A strict-correlation bound on the ground state of three electrons hopping on 8 sites of a triangular lattice

A finite lattice model has three spin-polarized electrons, at most one per site. Along two unit vectors at 60°, the sites are A (2,0), B (2,1), C (0,2), D (1,2), E (2,2), F (0,3), G (1,3), H (0,4):

    A
     B
  C D E
   F G
    H

The Coulomb pair energy 120/r is rounded to w = 120, 69, 60, 45, 35 at squared distances r² = 1, 3, 4, 7, 12. A trap 36r² around D gives the rounded site energies v = A 108, B 36, C 36, D 0, E 36, F 36, G 36, H 108. With n_i counting the particles on site i, the Hamiltonian is Ĥ = T + Σ v_i n_i + W, where W is the total repulsion and T hops with amplitude −t = −10 along the bonds AB, BD, BE, CD, CF, DE, DF, DG, EG, FG, FH, GH. E₀ is its lowest eigenvalue.

Bounds are rounded outwards (lower ones down, upper ones up). Gaps come from the printed numbers.

The pair energies are
    B  C   D   E   F   G   H
A 120 60  69  60  45  45  35
B     69 120 120  60  69  45
C        120  60 120  69  60
D            120 120 120  69
E                 69 120  60
F                    120 120
G                        120

Upper bounds. Without hopping, the best configuration (list of occupied sites) is BCG, with repulsion 69 + 69 + 69 = 207 and site energy 108, so E₀ ≤ 315. A trial vector from diagonalizing 56 states gives E₀ ≤ 295.07, with ⟨n⟩ = A 0.06, B 0.86, C 0.92, D 0.07, E 0.11, F 0.11, G 0.80, H 0.07. Gaps are relative to the 19.93 that hopping gains.

Lower bounds. For any potential u, Ĥ = (T + Σ (v_i + u_i) n_i) + (W − Σ u_i n_i). The first part describes free fermions, and is at least the sum of its lowest filled levels, which are rounded down here. The second is classical, and is at least its minimum over the 56 configurations.
1. Take u = 0. The filled levels sum to −14.91 + 25.26 + 29.55 = 39.90. The classical minimum is 155, at ACH (tied with AEH). So E₀ ≥ 194.90 (gap 503%).
2. Take u = −v, which leaves bare hopping. The filled levels sum to −34.66 − 15.10 − 6.19 = −55.95. The classical minimum is 207 + 108 = 315, at BCG. So E₀ ≥ 259.05 (gap 181%).
3. Take the mean field of the trial occupations, Σ_{j≠i} w_ij ⟨n_j⟩, rounded and shifted: u = (62, 6, 0, 194, 127, 134, 18, 66). The filled levels sum to 34.23 + 39.60 + 50.78 = 124.61. The classical minimum is 234 − 390 = −156, at ADF. So E₀ ≥ −31.39 (gap 1638%).
4. Maximize over u, which is Kohn–Sham theory with the strictly correlated functional, and round: u = (0, 61, 69, 135, 75, 84, 62, 21). The filled levels sum to 77.03 + 89.95 + 100.37 = 267.35. The classical minimum is 234 − 219 = 15, at ADF (tied with AEF, BCG, CEH and DEF). So E₀ ≥ 282.35 (gap 64%).

Before u is rounded, mixtures of the free ground states and of the classical minima share one density, A 0.17, B 0.70, C 0.77, D 0.13, E 0.22, F 0.23, G 0.70, H 0.07 (uncertified; rounding makes them total 2.99). The determinant of the filled levels is itself a trial state, with energy at most 301.9. The gap of 12.72 has two sources: the trial vector lies 4.40 above step 4's sum of levels and 8.32 above its classical minimum. Eight of the vector's likeliest configurations are
configuration | repulsion W | Σu | W − Σu above its minimum | probability
BCG | 69 + 69 + 69 = 207 | 192 | 0 | 0.648
BCH | 69 + 45 + 60 = 174 | 151 | 8 | 0.049
BCF | 69 + 60 + 120 = 249 | 214 | 20 | 0.048
CEG | 60 + 69 + 120 = 249 | 206 | 28 | 0.038
BFG | 60 + 69 + 120 = 249 | 207 | 27 | 0.037
ACG | 60 + 45 + 69 = 174 | 131 | 28 | 0.036
BCE | 69 + 120 + 60 = 249 | 205 | 29 | 0.033
BCD | 69 + 120 + 120 = 309 | 265 | 29 | 0.022

Changing the hopping, with u optimized anew and each gap relative to that hopping's gain:
t | E₀ ≥, with u = 0 | E₀ ≥, best u | E₀ ≤ | gap
2 | 221.3 | 313.10 | 314.21 | 141%
8 | 202.3 | 291.72 | 301.95 | 78%
10 | 194.9 | 282.35 | 295.07 | 64%
20 | 150.5 | 231.21 | 250.50 | 30%
80 | −168.3 | −97.41 | −73.01 | 6.3%
200 | −833.8 | −764.73 | −740.88 | 2.3%